An entropy bound for a polygonal well

(a) A particle in the plane has H = −∇² + N² (ħ²/2m = 1), where N = max[−3x − 3y, 3x − y, 2x + y, 3y − x]. Enclose its lowest energy E₀.
(b) As in (a), with N = max[3y − x, −3x − 3y, 3x − y, 4x + y].
(c) As in (a), with N = max[3y − x, −3x − 3y, 3x − y, 6x + y].

Bounds are rounded outwards (lower ones down, upper ones up). Percentage gaps come from the rounded numbers as printed.

(a) Cut the polygon N ≤ 1 into triangles from the origin. The polygon's sides are
  −3x − 3y = 1 from (−1/2, 1/6) to (1/6, −1/2): area 1/9, |∇N|² = 18
  3x − y = 1 from (1/6, −1/2) to (2/5, 1/5): area 7/60, |∇N|² = 10
  2x + y = 1 from (2/5, 1/5) to (2/7, 3/7): area 2/35, |∇N|² = 5
  3y − x = 1 from (2/7, 3/7) to (−1/2, 1/6): area 11/84, |∇N|² = 10
So its area is A = 1/9 + 7/60 + 2/35 + 11/84 = 131/315, and |∇N|² has the mean μ = (2 + 7/6 + 2/7 + 55/42)/(131/315) = 1500/131.

The logarithmic Sobolev inequality and Gibbs's principle give βE₀ ≥ 2 + ln(πβ/Z) for every β > 0, where Z = ∫exp(−βN²) = A/β. The best β makes the right side 2. The logarithmic Sobolev bound is E₀ ≥ 2√(π/A) = 2√(315π/131) = 6√4585·√π/131 > 5.49.

The state exp(−aN²/2) has the energy μa + 1/a. The best width of the trial state gives E₀ ≤ 2√μ = 2√(1500/131) = 20√1965/131 < 6.77.

So 5.49 ≤ E₀ ≤ 6.77, a gap of 19% of the upper bound. A grid gives about 5.75 (uncertified).

(b) The polygon's sides are
  3y − x = 1 from (2/13, 5/13) to (−1/2, 1/6): area 17/156, |∇N|² = 10
  −3x − 3y = 1 from (−1/2, 1/6) to (1/6, −1/2): area 1/9, |∇N|² = 18
  3x − y = 1 from (1/6, −1/2) to (2/7, −1/7): area 5/84, |∇N|² = 10
  4x + y = 1 from (2/7, −1/7) to (2/13, 5/13): area 6/91, |∇N|² = 17
So its area is A = 17/156 + 1/9 + 5/84 + 6/91 = 283/819, and |∇N|² has the mean μ = (85/78 + 2 + 25/42 + 102/91)/(283/819) = 3936/283.

The logarithmic Sobolev bound is E₀ ≥ 2√(π/A) = 2√(819π/283) = 6√25753·√π/283 > 6.03.

The best width of the trial state gives E₀ ≤ 2√μ = 2√(3936/283) = 8√69618/283 < 7.46.

So 6.03 ≤ E₀ ≤ 7.46, a gap of 19% of the upper bound. A grid gives about 6.37 (uncertified).

(c) The polygon's sides are
  3y − x = 1 from (2/19, 7/19) to (−1/2, 1/6): area 23/228, |∇N|² = 10
  −3x − 3y = 1 from (−1/2, 1/6) to (1/6, −1/2): area 1/9, |∇N|² = 18
  3x − y = 1 from (1/6, −1/2) to (2/9, −1/3): area 1/36, |∇N|² = 10
  6x + y = 1 from (2/9, −1/3) to (2/19, 7/19): area 10/171, |∇N|² = 37
So its area is A = 23/228 + 1/9 + 1/36 + 10/171 = 17/57, and |∇N|² has the mean μ = (115/114 + 2 + 5/18 + 370/171)/(17/57) = 932/51.

The logarithmic Sobolev bound is E₀ ≥ 2√(π/A) = 2√(57π/17) = 2√969·√π/17 > 6.49.

The best width of the trial state gives E₀ ≤ 2√μ = 2√(932/51) = 4√11883/51 < 8.55.

So 6.49 ≤ E₀ ≤ 8.55, a gap of 24% of the upper bound. A grid gives about 7.06 (uncertified).